The best order of 4 unequal ions in a linear harmonic trap

4 classical particles move on the x axis: 1 of kind A (charge q = 1, trap energy 2x²), 2 of kind B (charge q = 2, trap energy 0.5x²) and 1 of kind C (charge q = 3, trap energy 0.5x²). A pair at distance r adds qq′/r. Find the order in the ground state, and enclose its energy E₀.

Bounds, including the cost of other orders, are rounded outwards (lower ones down, upper ones up), and the closest rival's energy down and its slack up. Percentages come from the printed bounds.

Clusters first. Write each trap energy as kx²/2. The k total 7, so Lagrange's identity bounds the trap energy below by Σ_pairs kk′r²/14, and each pair can be minimized alone.
pair | number | energy | best r | minimum
AB | 2 | (2/7)r² + 2/r | 1.518 | 1.9759
AC | 1 | (2/7)r² + 3/r | 1.738 | 2.5892
BB | 1 | (1/14)r² + 4/r | 3.037 | 1.9759
BC | 2 | (1/14)r² + 6/r | 3.476 | 2.5892
So E₀ ≥ 13.69. The sum of a triple's three such pair energies has the minimum (certified as below) BAB 5.928 (×1), BAC 7.161 (×2), BBC 7.844 (×1). Each pair lies in 2 triples, and dividing the total by 2 gives E₀ ≥ 14.04.

In a fixed order each pair energy is convex in x′ − x, so it lies above its tangent at trial positions, a constant force qq′/r². The particles then decouple. With G the net force on one from the others, minimizing kx²/2 − Gx gives E ≥ E_trial − Σ (kx − G)²/(2k) for that whole order. Take BBAC at −2.3, −0.8, 0.3, 2. For each later particle, a row gives the distance, the pair energy and the force on that particle.
B₁ | 1.5, 2.667, 1.778 | 2.6, 0.769, 0.296 | 4.3, 1.395, 0.324
B₂ | 1.1, 1.818, 1.653 | 2.8, 2.143, 0.765
A₃ | 1.7, 1.765, 1.038
particle | G | kx | slack
B₁ | −2.398 | −2.3 | 0.00480
B₂ | −0.64 | −0.8 | 0.0128
A₃ | 0.911 | 1.2 | 0.0104
C₄ | 2.127 | 2 | 0.00806
The rows' pair energies sum to 4.831 + 3.961 + 1.765, and the trap adds 5.145. The minimum for BBAC is therefore in [15.665, 15.702].

trial for BBAC | lower | upper | gap/E₀
equal spacing 1.5 from −2.45, matched to the equilibrium | 14.6 | 16.2 | 10%
equilibrium rounded to 0.1 | 15.665 | 15.702 | 0.24%
equilibrium rounded to 0.01 | 15.69339 | 15.69439 | 0.0064%
equilibrium rounded to 0.001 | 15.6942436 | 15.6942448 | 7.6×10⁻⁶%
Measured from the final upper bound, the cluster bounds leave 13% and 11%.

The closest rival, BABC, taken at −1.8, −0.3, 0.7, 2.5, has the unbalanced forces −0.053, −0.294, 0.088, 0.059, so it can't go below its energy less its slack, 15.903 − 0.018 = 15.885. Certifying all 6 orders (up to reflection) at their equilibria, in interval arithmetic, took under 0.01 s.
rank | order | spacings | E, at least
1 | BBAC | 1.53, 1.07, 1.76 | 15.6942442
2 | BABC | 1.50, 1.03, 1.82 | 15.896
3 | BACB | 1.52, 1.20, 1.70 | 16.75
4 | ABBC | 0.80, 1.24, 1.75 | 19.37
5 | ABCB | 0.79, 1.43, 1.62 | 20.41
6 | ACBB | 0.92, 1.44, 1.44 | 20.50
The first equilibrium's energy is at most 15.6942443. So 15.6942442 ≤ E₀ ≤ 15.6942443, and the ground state is BBAC. Any inequivalent order costs at least 0.20 more, about 1.3% of E₀.